Uncertainty principles compared for a linear potential in two dimensions

(a) A particle in two dimensions has H = −∇² + V with V = 4r (ħ²/2m = 1). E₀ is its lowest energy. Find which inequalities for the kinetic energy T bound E₀, and how well.
(b) E₀ is its lowest energy with angular momentum ℓ = 2. The rest is as in (a).
(c) E₀ is its lowest energy with angular momentum ℓ = 3. The rest is as in (a).

Bounds are rounded outwards (lower ones down, upper ones up). Gaps and percentages come from the rounded numbers as printed.

(a) The ground state has no node, so work among radial states. Here ∇²ψ = ψ″ + ψ′/r, with weight r.

The radial field r^q has divergence (q + 1)r^(q − 1), so Cauchy–Schwarz gives 4T⟨r^(2q)⟩ ≥ (q + 1)²⟨r^(q − 1)⟩². The power means ⟨r^k⟩^(1/k) grow with k.

Hardy, q = −1. T ≥ 0, so H ≥ U = 4r, and
  U = 4r ≥ 0
gives E₀ ≥ 0.

Coulomb, q = 0. With s = 1/⟨1/r⟩, T ≥ 1/(4s²), while ⟨r⟩ ≥ s. So ⟨H⟩ ≥ F = 4s + 1/(4s²), and
  s²(F − 3) = 4s³ − 3s² + 1/4 = (s − 1/2)²(4s + 1) ≥ 0
gives E₀ ≥ 3.

Intermediate, q = 1/2. With s = ⟨r⟩, ⟨1/√r⟩² ≥ 1/s and T ≥ 9/(16s²), while ⟨r⟩ = s. So ⟨H⟩ ≥ F = 4s + 9/(16s²), and
  s²(F − 47/12) = 4s³ − 47s²/12 + 9/16 = (s − 2/3)²(4s + 35/36) + (4/9)(s − 13/24)² ≥ 0
gives E₀ ≥ 47/12 > 3.91.

Heisenberg, q = 1. With s = √⟨r²⟩, T ≥ 1/s². But ⟨r⟩ ≤ s points the wrong way for 4r, so the minimum of 4s + 1/s², about 4.762, is not shown to be a bound. Numerically it lies above E₀.

Upper bound. The mean energy of any trial state is at least E₀. The state ψ = e^(−a²r²/2) has ⟨rⁿ⁺²⟩/⟨rⁿ⟩ = (n + 2)/(2a²) and ⟨r⟩ = √π/(2a), and kinetic energy a². So ⟨H⟩ = a² + 2√π/a, which has a minimum near a = 1.21, and a = 5/4 gives E₀ ≤ 25/16 + 8√π/5 < 4.40.

So 3.91 ≤ E₀ ≤ 4.40, a gap of 11% of the zero-point energy. Numerically (uncertified) E₀ ≈ 4.378. On the same scale the lower bounds 0.00, 3.00 and 3.91 miss it by 100%, 31% and 11%, and the upper by 0.50%.

(b) Writing ψ = r²e^(2iθ)f(r) makes f a radial function in 6 dimensions, with ∇²f = f″ + 5f′/r and weight r⁵.

The radial field r^q has divergence (q + 5)r^(q − 1), so Cauchy–Schwarz gives 4T⟨r^(2q)⟩ ≥ (q + 5)²⟨r^(q − 1)⟩².

Hardy, q = −1. T ≥ 4⟨1/r²⟩, so H ≥ U = 4r + 4/r², and
  r²(U − 15/2) = 4r³ − 15r²/2 + 4 = (r − 5/4)²(4r + 5/2) + 3/32 ≥ 0
gives E₀ ≥ 15/2 = 7.5.

Coulomb, q = 0. With s = 1/⟨1/r⟩, T ≥ 25/(4s²), while ⟨r⟩ ≥ s. So ⟨H⟩ ≥ F = 4s + 25/(4s²), and
  s²(F − 35/4) = 4s³ − 35s²/4 + 25/4 = (s − 3/2)²(4s + 1) + (9/4)(s − 4/3)² ≥ 0
gives E₀ ≥ 35/4 = 8.75.

Intermediate, q = 1/2. With s = ⟨r⟩, ⟨1/√r⟩² ≥ 1/s and T ≥ 121/(16s²), while ⟨r⟩ = s. So ⟨H⟩ ≥ F = 4s + 121/(16s²), and
  s²(F − 93/10) = 4s³ − 93s²/10 + 121/16 = (s − 31/20)²(4s + 31/10) + 459/4000 ≥ 0
gives E₀ ≥ 93/10 = 9.3.

Heisenberg, q = 1. With s = √⟨r²⟩, T ≥ 9/s². But ⟨r⟩ ≤ s points the wrong way for 4r, so the minimum of 4s + 9/s², about 9.906, is not shown to be a bound. Numerically it lies above E₀.

Upper bound. The state f = e^(−a²r²/2) has ⟨rⁿ⁺²⟩/⟨rⁿ⟩ = (n + 6)/(2a²) and ⟨r⟩ = 15√π/(16a), and kinetic energy 3a². So ⟨H⟩ = 3a² + 15√π/(4a), which has a minimum near a = 1.03, and a = 17/16 gives E₀ ≤ 867/256 + 60√π/17 < 9.643.

So 9.300 ≤ E₀ ≤ 9.643, a gap of 3.6% of the height above the bottom of the well. Numerically (uncertified) E₀ ≈ 9.6195. On the same scale the lower bounds 7.500, 8.750 and 9.300 miss it by 22%, 9.0% and 3.3%, and the upper by 0.24%.

(c) Writing ψ = r³e^(3iθ)f(r) makes f a radial function in 8 dimensions, with ∇²f = f″ + 7f′/r and weight r⁷.

The radial field r^q has divergence (q + 7)r^(q − 1), so Cauchy–Schwarz gives 4T⟨r^(2q)⟩ ≥ (q + 7)²⟨r^(q − 1)⟩².

Hardy, q = −1. T ≥ 9⟨1/r²⟩, so H ≥ U = 4r + 9/r², and
  r²(U − 99/10) = 4r³ − 99r²/10 + 9 = (r − 33/20)²(4r + 33/10) + 63/4000 ≥ 0
gives E₀ ≥ 99/10 = 9.9.

Coulomb, q = 0. With s = 1/⟨1/r⟩, T ≥ 49/(4s²), while ⟨r⟩ ≥ s. So ⟨H⟩ ≥ F = 4s + 49/(4s²), and
  s²(F − 175/16) = 4s³ − 175s²/16 + 49/4 = 4s(s − 7/4)² + (49/16)(s − 2)² ≥ 0
gives E₀ ≥ 175/16 > 10.937.

Intermediate, q = 1/2. With s = ⟨r⟩, ⟨1/√r⟩² ≥ 1/s and T ≥ 225/(16s²), while ⟨r⟩ = s. So ⟨H⟩ ≥ F = 4s + 225/(16s²), and
  s²(F − 57/5) = 4s³ − 57s²/5 + 225/16 = (s − 19/10)²(4s + 19/5) + 689/2000 ≥ 0
gives E₀ ≥ 57/5 = 11.4.

Heisenberg, q = 1. With s = √⟨r²⟩, T ≥ 16/s². But ⟨r⟩ ≤ s points the wrong way for 4r, so the minimum of 4s + 16/s², about 12.00, is not shown to be a bound. Numerically it lies above E₀.

Upper bound. The state f = e^(−a²r²/2) has ⟨rⁿ⁺²⟩/⟨rⁿ⟩ = (n + 8)/(2a²) and ⟨r⟩ = 35√π/(32a), and kinetic energy 4a². So ⟨H⟩ = 4a² + 35√π/(8a), which has a minimum near a = 0.990, and a = 1 gives E₀ ≤ 4 + 35√π/8 < 11.755.

A more flexible state does better. Take f = (1 − 3r/16)φ with φ = r² e^(−11r/4), so that f′/φ = 33r/64 − 53/16 + 2/r. Averaging over the normalized φ², ⟨rⁿ⁺¹⟩/⟨rⁿ⟩ = 2(n + 12)/11, so ⟨1/r²⟩ = 11/40, ⟨1/r⟩ = 1/2, ⟨r⟩ = 24/11, ⟨r²⟩ = 624/121 and ⟨r³⟩ = 17472/1331. Then
  norm = ⟨9r²/256 − 3r/8 + 1⟩ = 351/1936 − 9/11 + 1 = 703/1936
  kinetic = ⟨1089r²/4096 − 1749r/512 + 3337/256 − 53/(4r) + 4/r²⟩ = 351/256 − 477/64 + 3337/256 − 53/8 + 11/10 = 457/320
  potential = ⟨9r³/64 − 3r²/2 + 4r⟩ = 2457/1331 − 936/121 + 96/11 = 3777/1331
and E₀ ≤ (457/320 + 3777/1331)/(703/1936) < 11.748.

So 11.400 ≤ E₀ ≤ 11.748, a gap of 3.0% of the height above the bottom of the well. Numerically (uncertified) E₀ ≈ 11.7378. On the same scale the lower bounds 9.900, 10.937 and 11.400 miss it by 16%, 6.8% and 2.9%, and the upper bounds 11.755 and 11.748 by 0.15% and 0.087%.